The ground-state spin of Mn₁₀Fe₅ as a pair of 7-rings joined through a linking site

Sites 1, 3, 4, 5, 6, 8, 10, 11, 12, 13 are Mn³⁺ (s = 2); sites 2, 7, 9, 14, 15 are Fe³⁺ (s = 5/2). H = Σ J Sᵢ·Sⱼ over 16 bonds (model values, cm⁻¹):
J = 30 on 1–15, 8–15
J = 10 on 1–2, 1–7, 2–3, 4–5, 6–7, 8–9, 8–14, 9–10, 11–12, 13–14
J = −4 on 3–4, 5–6, 10–11, 12–13
Without diagonalizing, which total spin from 1/2 to 65/2 has the least energy E(S)? M is the total Sᶻ.

Bounds, including those in the coupled state's steps, are rounded outwards (lower ones down, upper ones up). Differences and the percentage come from the printed bounds.

Lieb–Mattis fails on the loop 1–2–3–4–5–6–7–1, with its 5 antiferromagnetic bonds. A best collinear state turns 2, 4, 7, 9, 11, 14, 15 down and frustrates 3–4, 10–11, for an energy −844 + 2×32 = −780 and |M| = 1/2.

S(A) sums the spins on the sites A, and a ⊗ b → c gives the sizes of two spins and of their sum. In a coupled state Sᵢ acts as gᵢS(A) (projection theorem), with g = 1 at first. Joining A to B adds the energy K times the product S(A)·S(B), where K = Σ J gᵢgⱼ over the bonds between them:
  Align S(1,3,6,10) to 8: g = 1/4.
  Align S(2,7) to 5: g = 1/2.
  Align S(9,14) to 5: g = 1/2.
  S₄ with S₅, 2 ⊗ 2 → 0: product (0 − 6 − 6)/2 = −6, K = 10, energy −60.
  S(9,14) with S₁₃, 5 ⊗ 2 → 3: product (12 − 30 − 6)/2 = −12, K = 10×(1/2) = 5, energy −60; g scales by (30 − 12)/12 = 3/2 and −1/2.
  S₁₁ with S₁₂, 2 ⊗ 2 → 0: product (0 − 6 − 6)/2 = −6, K = 10, energy −60.
  S(9,13,14) with S₁₅, 3 ⊗ 5/2 → 11/2: product (35.75 − 12 − 8.75)/2 = 7.5, K = 0, energy 0; g scales by (12 + 7.5)/35.75 = 6/11 and 5/11.
  S₈ with S(9,13,14,15), 2 ⊗ 11/2 → 7/2: product (15.75 − 6 − 35.75)/2 = −13, K = 2×10×(9/22) + 30×(5/11) = 240/11, energy −3120/11; g scales by (6 − 13)/15.75 = −4/9 and 13/9.
  S(2,7) with S(8,9,13,14,15), 5 ⊗ 7/2 → 17/2: product (80.75 − 30 − 15.75)/2 = 17.5, K = 0, energy 0; g scales by (30 + 17.5)/80.75 = 10/17 and 7/17.
  S(1,3,6,10) with S(2,7,8,9,13,14,15), 8 ⊗ 17/2 → 1/2: product (0.75 − 72 − 80.75)/2 = −76, K = 4×10×(1/4)×(5/17) + 30×(1/4)×(455/1683) + 10×(91/374)×(1/4) > 5.57709, energy < −423.858.
So min E ≤ −3×60 − 3120/11 − 423.858 < −887.49, with S = 1/2 carried by S(1,2,3,6…10,13,14,15). A matrix-product state certifies E(1/2) ≤ −953.79. Any sector with a lower bound above that is out.

Split H − 20M into solvable pieces, whose minima add up to a lower bound. M′ is a piece's own M:
  10 S₂·S₃ − 20M′ is least at 5/2 ⊗ 2 → 3/2: 10×(−5.5) − 20×(3/2) = −85; likewise S₆·S₇, S₉·S₁₀ and S₁₃·S₁₄
  −4 S₃·S₄ is least at 2 ⊗ 2 → 4: 4×(−4) = −16; likewise S₅·S₆, S₁₀·S₁₁ and S₁₂·S₁₃
  10 S₄·S₅ − 20M′ is least at 2 ⊗ 2 → 1: 10×(−5) − 20×1 = −70; likewise S₁₁·S₁₂
  10 S₁·S(2,7,15) is least at 2 ⊗ 15/2 → 11/2: 10×(−17) = −170; likewise S₈·S(9,14,15)
  20 S₁₅·S(1,8) − 20M′ is least at 5/2 ⊗ 4 → 3/2: 20×(−12.5) − 20×(3/2) = −280
Bonds in several pieces get their full J: 20 + 10 = 30 on 1–15 (and bonds equivalent by symmetry). The pieces' fields total 20 on every site. The sum is −4×85 − 4×16 − 2×70 − 2×170 − 280 = −1164, so at M = S, E(S) ≥ −1164 + 20S. That reaches −953.79 at S ≈ 10.51, and excludes S ≥ 23/2.

A moment bound minimizes ⟨H⟩ requiring only ⟨O†O⟩ ≥ 0 for spin polynomials O of a given degree (at degree 3, scalars and vectors on connected sites), and that S² acts as S(S+1) in the moments used. Optimality adds two facts about a sector's lowest state: ⟨[H, Sᵢ·Sⱼ×Sₖ]⟩ = 0, and ⟨[O, [H, O]]⟩ ≥ 0 for O = Σ c Sᵢ·Sⱼ. Certified bounds on E(S) (costs are for S = 1/2), with a dash where one wasn't run:
S | multiplets | degree 1 (26 moments, <0.1 s) ≥ | degree 2 (957, 1 s) ≥ | + optimality (957, 3 s) ≥ | + degree 3 (1695, 4 s) ≥ | trial ≤
1/2 | 1.4×10⁸ | −1169.02 | −960.30 | −959.07 | −955.06 | −953.79
3/2 | 2.7×10⁸ | −1166.60 | −957.85 | −956.55 | −952.25 | −948.96
5/2 | 3.7×10⁸ | −1162.51 | −953.14 | – | – | –
7/2 | 4.5×10⁸ | −1156.78 | −946.37 | – | – | –
9/2 | 5.0×10⁸ | −1149.41 | −937.57 | – | – | –
11/2 | 5.2×10⁸ | −1140.39 | −926.82 | – | – | –
13/2 | 5.1×10⁸ | −1129.74 | −914.19 | – | – | –
15/2 | 4.7×10⁸ | −1117.43 | −899.71 | – | – | –
17/2 | 4.2×10⁸ | −1103.46 | −883.38 | – | – | –
19/2 | 3.6×10⁸ | −1087.84 | −865.23 | – | – | –
21/2 | 2.9×10⁸ | −1070.56 | −845.26 | – | – | –
The spins not listed are already excluded.

Degree 1 removes none; degree 2 removes S = 5/2 to 21/2; optimality removes none; degree 3 removes S = 3/2. E(1/2) is enclosed to 1.27 cm⁻¹ (0.13% of 953.79). So the ground state has S = 1/2, as the collinear state suggests. The lowest level of another spin lies between −953.14 + 953.79 = 0.65 and −948.96 + 955.06 = 6.1 cm⁻¹ higher.

Uncertified, symmetrized ⟨Sᵢ·Sⱼ⟩ at S = 1/2 in the last relaxation (trial state in brackets), for one bond of each symmetry class: −4.80 (−4.81) on 1–2, −6.01 (−6.00) on 1–15, −6.51 (−6.49) on 2–3, 1.68 (1.62) on 3–4, −5.76 (−5.78) on 4–5.